A one-dimensional cluster A₂BC with contact forces

The real line holds two bosons A of mass 1, one particle B of mass 2 and one particle C of mass 1. H = Σpᵢ²/2mᵢ + Σgᵢⱼδ(xᵢ − xⱼ) over six pairs (ħ = 1), where g(AA) = −2, g(AB) = −2, g(AC) = −1 and g(BC) = −1. Is A₂BC stable, and where is the bottom E of its spectrum?

Decimal bounds, including those on the margin of stability, are rounded outwards (lower ones down, upper ones up). Percentages come from the printed bounds.

A pair of reduced mass μ has the cusp exp(−κ|x|), with κ = −μg: κ(AA) = 2 × 1/2 = 1, κ(AB) = 2 × 2/3 = 4/3, κ(AC) = 1 × 1/2 = 1/2 and κ(BC) = 1 × 2/3 = 2/3. So A₂ is bound at −½ × 1 × 2 = −1, AB is bound at −½ × 4/3 × 2 = −4/3, AC is bound at −½ × 1/2 × 1 = −1/4 and BC is bound at −½ × 2/3 × 1 = −1/3.

Hall–Post: the internal kinetic energy is the sum of the pairs' relative ones with weights (mᵢ + mⱼ)/5, and each weight divides that pair's energy. That gives E ≥ −1/(2/5) − 2 × (4/3)/(3/5) − 2 × (1/4)/(2/5) − (1/3)/(3/5) = −35/4 = −8.7500.

Barta: E is at least the least Hψ/ψ of any positive ψ. The product ψ of the six cusps cancels every δ, and decays in each gap at the rate a = Σκ of the pairs spanning it. With vᵢ = −∂ᵢ ln ψ/mᵢ, the six orderings up to reflection have
ordering | a | v | Hψ/ψ = −Σ½mv² | probability, rounded to sum to 1
AABC | 17/6, 11/3, 5/3 | −17/6, −5/6, 1, 5/3 | −289/72 − 25/72 − 1 − 25/18 = −27/4 | 0.2184
AACB | 17/6, 11/3, 10/3 | −17/6, −5/6, 1/3, 5/3 | −289/72 − 25/72 − 1/18 − 25/9 = −259/36 | 0.1092
ABAC | 17/6, 7/2, 5/3 | −17/6, −1/3, 11/6, 5/3 | −289/72 − 1/9 − 121/72 − 25/18 = −259/36 | 0.2289
ABCA | 17/6, 7/2, 17/6 | −17/6, −1/3, 2/3, 17/6 | −289/72 − 1/9 − 2/9 − 289/72 = −301/36 | 0.1346
ACAB | 17/6, 7/2, 10/3 | −17/6, −2/3, 1/6, 5/3 | −289/72 − 2/9 − 1/72 − 25/9 = −253/36 | 0.1144
BAAC | 10/3, 7/2, 5/3 | −5/3, −1/6, 11/6, 5/3 | −25/9 − 1/72 − 121/72 − 25/18 = −211/36 | 0.1945
The least value, in ABCA, proves E ≥ −301/36 ≥ −8.3612. The probabilities go as 1/Πa, and averaging with their unrounded values gives E ≤ −6.9759.

The v need not be a gradient. Squaring ∂ᵢ + mᵢvᵢ proves E ≥ −max Σ½mv² whenever the separation speeds of two neighbours, before and after their exchange, add up to at least −2g: 4 for AA, 4 for AB, 2 for AC and 2 for BC. The optimum rounds to this, with v reversed and negated in mirror images.
ordering | v | Σ½mv²
AABC | −2.87, −0.87, 0.99, 1.75 | 7.00825
AACB | −2.82, −0.82, 0.38, 1.62 | 7.009
ABAC | −2.72, −0.42, 1.72, 1.83 | 7.02925
ABCA | −2.59, −0.32, 0.68, 2.57 | 6.9901
ACAB | −2.71, −0.79, 0.01, 1.74 | 7.01175
BAAC | −1.84, −0.14, 1.86, 1.94 | 7.007
In ABAC, for instance, AB has 2.3 + 1.7 = 4 with BAAC, BA has 2.14 + 1.86 = 4 with AABC and AC has 0.11 + 1.89 = 2 with ABCA. Hence E ≥ −7.02925.

For an upper bound, let the rate in a gap depend freely on the two groups that it separates: a = 2.8 for A–ABC, 3.4 for B–A₂C, 1.8 for C–A₂B, 3.7 for A₂–BC and 3.5 for AB–AC.
ordering | probability | v | Σ½mv² | contacts Σga
AABC | 0.2129 | −2.8, −0.9, 0.95, 1.8 | 6.848 | −5.6 − 7.4 − 1.8 = −14.8
AACB | 0.1127 | −2.8, −0.9, 0.3, 1.7 | 7.260 | −5.6 − 3.7 − 3.4 = −12.7
ABAC | 0.2251 | −2.8, −0.35, 1.7, 1.8 | 7.108 | −5.6 − 7 − 1.8 = −14.4
ABCA | 0.1447 | −2.8, −0.35, 0.7, 2.8 | 8.208 | −5.6 − 3.5 − 2.8 = −11.9
ACAB | 0.1192 | −2.8, −0.7, 0.1, 1.7 | 7.060 | −2.8 − 3.5 − 6.8 = −13.1
BAAC | 0.1854 | −1.7, −0.1, 1.7, 1.8 | 5.960 | −6.8 − 7 − 1.8 = −15.6
The unrounded entries give E ≤ −6.9891, and sums of 3, 8 and 24 such functions, with identical particles told apart and then symmetrized, give −6.9948, −6.9981 and −6.9988 (0.57 s).

Against E ≤ −6.9988, relative gaps are 25% for Hall–Post, 19% for Barta and 0.17% for the unrounded v, whose bound is −7.0104 (10 ms). Uncertified, the optimum's multipliers (and the trial state) give probability 0.225 (0.226) to ABAC, 0.214 (0.216) to AABC and 0.166 (0.176) to BAAC, the trial state's three likeliest orderings, while ⟨δ⟩ is 1.57 (1.56) for AA, 1.83 (1.83) for AB, 1.15 (1.15) for AC and 1.27 (1.28) for BC.

The same bound on the fragments gives thresholds of at least −4.8890 for C + A₂B, at least −2.3705 for A + ABC, at least −1.8832 for B + A₂C, −19/12 for AB + AC and −4/3 for A₂ + BC. So A₂BC is stable, by at least 2.1098, or about 30% of |E|.